A Delsarte–Yudin test of the axes through the roots of A₅ as a ground state of 1/(r² + 1) on ℝP⁴

N = 15 undirected axes in ℝ⁵ act as classical particles. Two at an angle θ have the distance r = sin θ. The energy E sums 1/(r² + 1) over all 105 pairs, and E₀ is its minimum. The candidate is the axes through the roots of A₅, normalized.

Bounds are rounded outwards (lower ones down, upper ones up). Unlike other decimals, differences from a bound (also as percentages) use its printed value.

The Coxeter number is 6, so there are 5 × 6 roots. Each has its negative, 2 × 6 − 4 = 8 roots at 60°, as many at 120°, and the rest at 90°. Opposite points share an axis, so the counts at ± each inner product are added and halved.

With t = cos²θ, a pair has f(t) = 1/(2 − t). The zonal polynomials of ℝP⁴ are P₁ = (5t − 1)/4, P₂ = (21t² − 14t + 1)/8, P₃ = (429t³ − 495t² + 135t − 5)/64, … Decimals are calculated from unrounded values, and then rounded.
t | partners n | f | P₁ | P₂ | P₃
0 | 6 | 1/2 | −1/4 | 1/8 | −5/64
1/4 | 8 | 4/7 | 1/16 | −19/128 | 289/4096
So E/N = ½ Σ n f = 53/14. The candidate's structure factors S_k = 1 + Σ n P_k are S₁ = 0, S₂ = 9/16, S₃ = 561/512, so it's a 1-design. Any configuration's S_k are sums of squares, and for h = Σ c_k P_k,
2E/N = 15c₀ − h(1) + Σ n (f − h) + Σ_(k≥1) c_k S_k.
A bound needs h ≤ f and c₁, c₂, … ≥ 0.

Interpolating f at its own 0, 1/4, 1/4 gives Newton coefficients 1/2, 2/7, 8/49, and h = 1931/3430 + (208/735) P₁ + (64/1029) P₂. It proves E₀/N ≥ 3.7682, and misses the candidate by (c₂S₂)/2 ≈ 0.0175.

With S₁ = 0 the 14 partners have the mean t = 1/7, so Jensen's inequality suggests a tangent there. At t = 1/7, f = 7/13 and f′ = 49/169, so the tangent is h = 469/845 + (196/845) P₁. The slack f − h = (49/169)(t − 1/7)²/(2 − t) is nonnegative on [0, 1). Hence E₀/N ≥ (15c₀ − h(1))/2 = (15 × 469/845 − 133/169)/2, and
3.7692 ≤ E₀/N ≤ 3.7858.

These bounds differ by 0.0166, which is 9.8% of the 0.170 saved over random positions. Of the slack, 53.8% comes from t = 0 and 46.2% from t = 1/4. The candidate is not a ground state: numerical descent reaches a verified E/N ≤ 3.7714, which is below the candidate's E/N by 0.0143, or 86% of the gap. So 3.7692 ≤ E₀/N ≤ 3.7714.